Bounds on the spin states of a tetrahedral d⁵ complex

The cluster has eight orbitals and 11 electrons, with model parameters in eV:
- ion A: orbitals xz, yz, xy, z² and x²−y² at ε = −10.6, with xz, yz and xy raised by 2; U = 4, J = 0.8
- ligand L: orbitals xz, yz and xy at ε = 0; no interaction
Each atom has Σ εᵢnᵢ + U Σ nᵢ↑nᵢ↓, plus Kanamori's (U − 5J/2)nᵢnⱼ − 2J Sᵢ·Sⱼ + J(c†ᵢ↑c†ᵢ↓cⱼ↓cⱼ↑ + h.c.) for each pair of its orbitals. The hopping −t Σσ (c†ᵢσ cⱼσ + h.c.) has t = 1.5 for A(xz)–L(xz), A(yz)–L(yz) and A(xy)–L(xy). Ligand orbitals are named after the d orbitals whose symmetry they share.

E(S) is this finite model's lowest energy with total spin S, measured from −31 eV, the rounded minimum without hopping. Which spin is lowest, and how much of the Hilbert space does a proof need?

Bounds are rounded outwards (lower ones down, upper ones up, after a tiny safety margin that can shift even round values). Unless stated otherwise, differences and percentages come from the printed numbers, and those marked ≤ are rounded up.

Write n(s) for an atom with n electrons and spin s. The atomic multiplets used below are
- A: 5(5/2) at −31; 5(3/2) at −28.354; 5(1/2) at −27.446; 6(2) at −28 and −26; 6(1) at −26.253, −24.8 and −23.560; 6(0) at −24.653; 7(3/2) at −23.4 and −21.4; 7(1/2) at −21 and −19.961
- L: 0 for any filling

Sort the states of spin S into classes by the multiplet on each atom. If a state's parts have lengths xₖ, then ⟨H⟩ ≥ Σ fₖxₖ² − 2Σ τₖₗxₖxₗ, where fₖ is class k's atomic energy and τₖₗ, for l < k, is the norm of the hopping between two classes. So this comparison matrix's lowest eigenvalue bounds E(S) from below. H also conserves the parity of the electron count in each of {A(xz), L(xz)}, {A(yz), L(yz)}, {A(xy), L(xy)}, A(z²) and A(x²−y²), so each parity sector can have its own matrix, and E(S) is at least the least of their bounds. Numerically a lowest state lies in (odd, even, even, even, even) for S = 1/2, (even, odd, odd, odd, even) for S = 3/2 and (odd, odd, odd, odd, odd) for S = 5/2. There the matrix has 33 classes for S = 1/2, 15 classes for S = 3/2 and four classes for S = 5/2, of which the table lists the main ones.

class | A L | f | τ to earlier rows, S = 1/2 | τ to earlier rows, S = 3/2 | τ to earlier rows, S = 5/2 | x² at the bound, S = 5/2 | true weight
1 | 5(5/2) 6(0) | 0 | no such state | no such state | – | 0.809 | 0.809
2 | 5(3/2) 6(0) | 2.646 | no such state | – | no such state | – | –
3 | 6(2) 5(1/2) | 3 | no such state | 1.65 to 2 | no such state | – | –
4 | 5(1/2) 6(0) | 3.554 | – | no such state | no such state | – | –
5 | 6(1) 5(1/2) | 4.747 | 2.55 to 4 | no such state | no such state | – | –
6 | 6(2) 5(1/2) | 5 | no such state | no such state | 2.60 to 1 | 0.180 | 0.180
7 | 6(1) 5(1/2) | 6.2 | no such state | 1.95 to 2 | no such state | – | –
8 | 6(0) 5(1/2) | 6.347 | 1.90 to 4 | no such state | no such state | – | –
9 | 6(1) 5(1/2) | 7.44 | no such state | 1.53 to 2 | no such state | – | –
10 | 7(3/2) 4(1) | 7.6 | 2.39 to 5 | no such state | no such state | – | –
11 | 7(3/2) 4(0) | 9.6 | no such state | 2.37 to 3, 1.50 to 7, 1.24 to 9 | no such state | – | –
12 | 7(1/2) 4(0) | 10 | 2.00 to 5, 1.72 to 8 | no such state | no such state | – | –
13 | 7(1/2) 4(1) | 10 | 0.896 to 5, 2.69 to 8 | no such state | no such state | – | –
14 | 7(1/2) 4(0) | 11.039 | 1.63 to 5, 1.09 to 8 | no such state | no such state | – | –
the rest | … | … | … | … | … | 0.011 | 0.011

With their entries unrounded, the whole matrices' lowest eigenvalues are at least −0.3925, −0.2921 and −1.2259. Next, keep all states below a cut in f. Alone they give an upper bound. Keeping their coupling to the rest, whose own block is replaced by floors from its comparison matrix, gives a lower bound. For S = 5/2 the cuts keep 1, 1, 16, 37 and 49 of 56 states. The last row is a verified diagonalization, and the others took 5.0 s in all.

method | E(1/2) | E(3/2) | E(5/2)
classes by charge alone | ≥ −0.584 | ≥ −1.108 | ≥ −1.784
classes by multiplet | ≥ −0.581 | ≥ −0.371 | ≥ −1.226
classes by multiplet and parity | ≥ −0.393 | ≥ −0.293 | ≥ −1.226
cut at 1 eV | ≥ −0.393 | ≥ −0.293 | [−1.226, 0.001]
cut at 3 eV | ≥ −0.393 | [−0.293, 2.646] | [−1.226, 0.001]
cut at 6 eV | [−0.393, 1.535] | [−0.293, 1.167] | [−1.226, −1.105]
cut at 10 eV | [−0.197, 0.744] | [−0.093, 0.084] | [−1.226, −1.105]
cut at 16 eV | [0.034, 0.091] | [−0.039, 0.012] | [−1.226, −1.222]
all states | [0.0427, 0.0428] | [−0.0316, −0.0315] | [−1.2259, −1.2258]

For S = 5/2 the multiplet bound in the sector shown is tight to 10⁻⁶ eV before rounding. The ground state is a sextet, and the quartet is 1194.2 to 1194.4 meV higher. Given its upper bound, the rows down to classes by charge alone already exclude the other spins shown.

With every hopping scaled, the bound by multiplet and parity and a numerical eigenvector give these brackets.

factor | E(1/2) | E(3/2) | E(5/2) | width/|E(5/2)|
0.25 | [3.1704, 3.1777] | [2.2826, 2.2873] | [−0.08378, −0.08377] | ≤0.02%
0.5 | [2.268, 2.335] | [1.611, 1.651] | [−0.32841, −0.32840] | ≤0.01%
1.5 | [−3.764, −2.685] | [−2.763, −2.090] | [−2.52387, −2.52386] | ≤0.01%
2 | [−7.530, −5.673] | [−5.589, −4.396] | [−4.08429, −4.08428] | ≤0.01%